Relaxation rate of a birth–death process with stimulated and spontaneous emission

A count n = 0, 1, 2, … rises by one at rate b(n) = 2n(n − 1) + 4(n + 1) (pairwise autocatalysis + stimulated and spontaneous emission) and falls by one at rate d(n) = 0.2n(n − 1)(n − 2) + 6 min(n, 2) (three-body loss + service). Bound the generator's gap Δ, with no cut-off on n.

Bounds are rounded outwards (lower ones down, upper ones up), and the constant B in Hardy's inequality is rounded up. Percentages come from the printed bounds.

For any observable f, the differences f(n+1) − f(n) decay under a tridiagonal matrix whose row n is −d(n), a(n) = b(n) + d(n+1), −b(n+1). Constants drop out, so its lowest level is Δ. A positive trial vector with successive ratios v(n) gives Chen's Barta-type bound Δ ≥ inf κ(n), κ = a(n) − d(n)/v(n−1) − b(n+1)v(n).
With v = 1, κ = 0.6n² − 4.6n − 4 for n ≥ 2, and runs 2, −2, −10.8, −12.4, −12.8, −12, −10, …. Its least value is at n = 4, and gives no bound.

From π(n+1)/π(n) = b(n)/d(n+1), the equilibrium π runs 0.010, 0.0068, 0.0045, 0.0055, 0.0091, 0.017, 0.030, 0.049, 0.071, 0.093, 0.110, 0.117, 0.114, 0.101, 0.083, 0.063, 0.045, 0.030, 0.018, 0.011, 0.0060, 0.0031, …, with median 11 and peaks at 0 and 11. Hardy's inequality gives Δ ≥ 1/(4B), where B is the largest product of a tail's probability and the resistance Σ1/(πb) between it and the median. From the unrounded π, the largest on each side are 0.016965 × 42.922 for n ≤ 1 and 0.26170 × 0.086367 for n ≥ 14. So Δ ≥ 1/(4 × 0.729) ≥ 0.342.

To force κ ≥ x, take p(n) = b(n+1)v(n) from the pivots p(n) = a(n) − x − b(n)d(n)/p(n−1):
n | b | d | a | p at x = 1.05, rounded down | at 1.07, up
0 | 4 | 0 | 10 | 8.95 | 8.93
1 | 8 | 6 | 20 | 13.58 | 13.56
2 | 16 | 12 | 29.2 | 14.01 | 13.98
3 | 28 | 13.2 | 44.8 | 17.36 | 17.3
4 | 44 | 16.8 | 68 | 24.36 | 24.21
5 | 64 | 24 | 100 | 35.89 | 35.49
6 | 88 | 36 | 142 | 52.68 | 51.67
7 | 116 | 54 | 195.2 | 75.24 | 72.9
8 | 148 | 79.2 | 260.8 | 103.9 | 98.94
9 | 184 | 112.8 | 340 | 139.1 | 129.2
10 | 224 | 156 | 434 | 181.7 | 162.5
11 | 268 | 210 | 544 | 233.2 | 196.6
12 | 316 | 276 | 671.2 | 296.1 | 226.6
13 | 368 | 355.2 | 816.8 | 374.2 | 238.9
14 | 424 | 448.8 | 982 | 472.4 | 184.4
15 | 484 | 558 | 1168 | 595.2 | −297.6
16 | 548 | 684 | 1376 | – | –
As p(15) ≥ b(16), continue with v = 1. Then κ(16 + j) − 1.05 ≥ 0.6j² + 14.6j + 74.95 ≥ 0, so Δ ≥ 1.05. The pivot −297.6 shows that a finite block has a level at or below 1.07, so Δ ≤ 1.07.

The same two tests, with x optimized:
pivots kept | tail v | Δ ≥ | Δ ≤ | width over the best upper bound | seconds
3 | 1 | none | 4.15 | – | 0.04
7 | 1 | none | 1.29 | – | 0.04
10 | 1 | none | 1.108 | – | 0.04
14 | 1 | 1.042 | 1.0681 | 2.5% | 0.03
17 | 1 | 1.0595 | 1.0624 | 0.27% | 0.03
21 | 1 | 1.06092 | 1.06108 | 0.015% | 0.03
24 | 1 | 1.06097 | 1.06099 | 0.0019% | 0.04

So 1.06097 ≤ Δ ≤ 1.06099, a width of 0.0019% of the upper bound. Hardy reaches 32% of that bound. The test function n has ⟨b⟩/Var n ≈ 308/13.5, about 21.5 times that bound (uncertified).